Lower bounds from smaller clusters, for p p d̄ K⁻

Four point charges move in continuous three-dimensional space, with H = Σ pᵢ²/2mᵢ + Σᵢ<ⱼ qᵢqⱼ/rᵢⱼ and ħ = 1. Particles 1 to 4 are d̄, p, p, K⁻, with charges −1, +1, +1, −1 and masses 17.75, 8.88, 8.88, 4.672 in muon masses, so that energies are in muonic hartree. Only Coulomb forces act, and nothing decays. E is the bottom of the spectrum, at zero total momentum, with identical particles symmetric in space. Labels such as 12 name groups of particles. Bound E by splitting H.

Bounds are rounded outwards (lower ones down, upper ones up), with the hydrogen molecules' inverse masses and each ν in the sums over pairs rounded down. Gaps, and percentages of them, come from the printed numbers.

If H is split into pieces, E is at least the sum of their ground energies. An attraction −g/r with kinetic energy νk²/2, where the momentum k is conjugate to the separation, has the ground energy −g²/(2ν). An isolated pair has ν = 1/mᵢ + 1/mⱼ:
attracting pairs | g | ν | energy alone
12, 13 | 1 | 1/17.75 + 1/8.88 | −2.959
24, 34 | 1 | 1/8.88 + 1/4.672 | −1.531

Drop the repulsions (14, 23) and divide each particle's kinetic energy equally among its attractions. Rounded down, the pairs get ν₁₂ = ν₁₃ = 0.08447; ν₂₄ = ν₃₄ = 0.1633, so E ≥ −½[2 × 1/0.08447 + 2 × 1/0.1633] ≥ −17.963. Better, particle 1 gives 0.5 to 12 and 0.5 to 13; 2 gives 0.85 to 12 and 0.15 to 24; 3 gives 0.85 to 13 and 0.15 to 34; 4 gives 0.5 to 24 and 0.5 to 34. Then ν₁₂ = ν₁₃ = 0.1238; ν₂₄ = ν₃₄ = 0.1239, and E ≥ −½[2 × 1/0.1238 + 2 × 1/0.1239] ≥ −16.149.

At zero total momentum p₁ can be eliminated, and any combination Σcₙpₙ with cⱼ − cᵢ = 1 (and c₁ = 0) is conjugate to the separation of i and j. A semidefinite program picks
k₁₂ = p₂ + 0.24p₃ + 0.45p₄, ν₁₂ = 0.1422
k₁₃ = 0.24p₂ + p₃ + 0.45p₄, ν₁₃ = 0.1422
k₂₄ = −0.28p₂ + 0.11p₃ + 0.72p₄, ν₂₄ = 0.2
k₃₄ = 0.11p₂ − 0.28p₃ + 0.72p₄, ν₃₄ = 0.2
To three decimals, Σνk² is 0.168p₂² + 0.168p₃² + 0.265p₄² + 0.112p₂·p₃ + 0.11p₂·p₄ + 0.11p₃·p₄, and twice the kinetic energy is 0.169p₂² + 0.169p₃² + 0.27p₄² + 0.113p₂·p₃ + 0.113p₂·p₄ + 0.113p₃·p₄. Unrounded, the latter minus the former is positive semidefinite. So E ≥ −½[2 × 1/0.1422 + 2 × 1/0.2] ≥ −12.033.

A triple can also keep part of a repulsion. Each takes a positive part of the kinetic form, which fixes its three ν (rounded here, with their shares of the isolated values; the rest of each is spent in triples that lack that pair). Its energy is at least inf (hφ)/φ for its Hamiltonian h and any φ > 0 (Barta). Here log φ is a polynomial of 255 terms in compactified distances, and Bernstein expansions verify the infimum. With optimized shares:
123: potential −0.63/r₁₂ − 0.63/r₁₃ + 0.69/r₂₃, with ν₁₂ = 0.09644 (57%), ν₁₃ = 0.09644 (57%), ν₂₃ = 0.04999 (22%). Its pair 12 alone would have −2.058, and the triple is above −2.0911.
124 (and likewise 134): potential −0.37/r₁₂ − 0.6/r₂₄ + 0.5/r₁₄, with ν₁₂ = 0.06989 (41%), ν₂₄ = 0.15456 (47%), ν₁₄ = 0.02964 (11%). Its pair 24 alone would have −1.165, and the triple is above −1.1720.
234: potential −0.4/r₂₄ − 0.4/r₃₄ + 0.31/r₂₃, with ν₂₄ = 0.1413 (43%), ν₃₄ = 0.1413 (43%), ν₂₃ = 0.0045 (2.0%). Its pair 24 alone would have −0.5662, and the triple is above −0.7874.
So E ≥ −2.0911 − 2 × 1.1720 − 0.7874 ≥ −5.223.

Alternatively, keep all six forces. At each distance R of its nuclei, a hydrogen molecule's electrons lie above the clamped curve W(R), which includes 1/R and is bounded below separately. Let −ε(s) be the resulting lower bound on the nuclear motion sk²/2 + W, so that ε(0) = 1.1746. Reversing all charges, let 2 and 3 play the molecule's electrons, with an inverse mass of at least a = 0.1126, and keep only the relative motion of 1 and 4, whose inverse masses, rounded down, add up to ν = 0.27033. Scaling gives s = ν/a ≥ 2.4, and E ≥ −ε/a = −1.0118/0.1126 ≥ −8.986. Better, give a share θ of the whole potential to this molecule, with a = 0.1114, and the rest to a second, of opposite charges, in which 1 and 4 play the electrons, with inverse mass b = 0.05633. What is left lets the nuclei vibrate with s = (0.27033 − 2b)/a ≥ 1.4 and (0.2252 − 2a)/b ≥ 0.042. So E ≥ −1.0118θ²/a − 1.1168(1 − θ)²/b, whose maximum, near θ = 0.686, is at least −6.229. The value ε = 1.0118 isn't set by the well, but is all that is proved about W beyond R = 170.

From above, 200 correlated Gaussians give E ≤ −4.644, in ball arithmetic. Relative to that energy:
pieces | E ≥ | gap | seconds
pairs, equal shares | −17.963 | 287% | –
pairs, tuned shares | −16.149 | 248% | –
pairs, mixed momenta | −12.033 | 159% | 0.02
triples | −5.223 | 12% | 55
one hydrogen molecule | −8.986 | 93% | –
two hydrogen molecules | −6.229 | 34% | –
Thus −5.223 ≤ E ≤ −4.644, from the row for triples. Triples close 92% of the gap that pairs leave.

The rest is uncertified. The triples' own trial energies add up to −5.183, so up to about 6.9% of their gap comes from bounding them, and the rest from the splitting. With the repulsions dropped, the best triples would give about −11.7. In the Gaussian state the repulsion is 1.87 (14) and 2.07 (23), or 53% of the pairs' gap of 7.389. Each triple's mean in that state exceeds its bound. The last column is the loss, relative to |E|, of the best splitting without that triple and its copies.
triple | mean | excess, over all copies | loss without it
123 | −1.9709 | 0.1202 | 33%
124 (×2) | −1.0198 | 0.3044 | 54%
234 | −0.6337 | 0.1537 | 13%

The relaxations' optimal ⟨1/r⟩, beside the Gaussian state's:
pairs | coupling | pairs' optimum | triples' optimum | Gaussians
12, 13 | −1 | 7.03 | 4.2 | 4.15
14 | +1 | dropped | 1.6 | 1.87
23 | +1 | dropped | 1.7 | 2.07
24, 34 | −1 | 5.00 | 2.6 | 2.46